Three different atoms in a one-dimensional trap

Atoms A, B and C of masses 2, 3 and 1 move on a continuous line, each in a harmonic trap with ħ = ω = 1. Pairs repel by gδ(x − x′), with g(AB) = 0.5, g(AC) = 3 and g(BC) = 5. E is the third level of odd parity of the internal motion, without the centre of mass's ½.

Bounds are rounded outwards (lower ones down, upper ones up). Gaps come from the printed numbers.

In mass-scaled coordinates this is a plane oscillator, where a pair of reduced mass μ makes a δ line of strength γ = g√μ: 0.5√(6/5) = 0.54772 for AB, 3√(2/3) = 2.4495 for AC and 5√(3/4) = 4.3301 for BC. Each ordering fills a wedge of angle φ, with cos²φ = (6/5) × (2/3)/2² = 1/5 (63.43°) for BAC, cos²φ = (6/5) × (3/4)/3² = 1/10 (71.57°) for ABC and cos²φ = (2/3) × (3/4)/1² = 1/2 (45.00°) for ACB. Free levels are 2, 2, 4, 4, 4, 4, 6, 6, …, and hard cores on all three pairs give 1 + 180°/45.00° in ACB, so 4 ≤ E ≤ 5.

Weinstein weakens each line by letting it act on only n Hermite modes. With G their free resolvent, each negative eigenvalue of 1/γ + G(ε) is a level lifted above ε. One mode for each line lifts this level by less than 0.01.

Rayleigh–Ritz with polynomials in each wedge's polar coordinates gives upper bounds. Gaps are relative to the shift from 4, about 0.370.
n | trial functions | lower | upper | gap | time
1 | hard cores | 4.00 | 5.00 | 270% | 0.12 s
2 | 18 | 4.36 | 4.58 | 59% | 0.14 s
4 | 60 | 4.37000 | 4.37018 | 0.049% | 0.17 s
8 | 126 | 4.3700868 | 4.3700963 | 0.0026% | 0.25 s
16 | 270 | 4.3700948 | 4.3700962 | 0.00038% | 0.47 s
32 | 432 | 4.37009593 | 4.37009616 | 6.2×10⁻⁵% | 1.1 s
So 4.37009593 ≤ E ≤ 4.37009616. Eight modes give 4.179 without AB (whose trial ⟨V⟩ is 0.009), 4.048 without AC (whose trial ⟨V⟩ is 0.203) and 4.004 without BC (whose trial ⟨V⟩ is 0.119).

The same methods enclose the other low levels of this symmetry.
level | free | bounds (lower at n = 8) | all cores hard
lowest | 2 | [2.494540, 2.494567] | 1 + 180°/71.57° ≈ 3.515 in ABC
second | 2 | [3.316724, 3.316779] | 1 + 180°/63.43° ≈ 3.838 in BAC
fourth | 4 | [4.440734, 4.440811] | 3 + 180°/71.57° ≈ 5.515 in ABC
fifth | 4 | [4.941091, 4.941093] | 3 + 180°/63.43° ≈ 5.838 in BAC
sixth | 4 | [5.25051, 5.25075] | 1 + 360°/71.57° ≈ 6.030 in ABC

Scaling all couplings:
g(AB), g(AC), g(BC) | lower at n = 16 | upper
0.05, 0.3, 0.5 | 4.0323617 | 4.0323618
0.25, 1.5, 2.5 | 4.1830454 | 4.1830459
1, 6, 10 | 4.6057211 | 4.6057225
5, 30, 50 | 4.9112225 | 4.9112227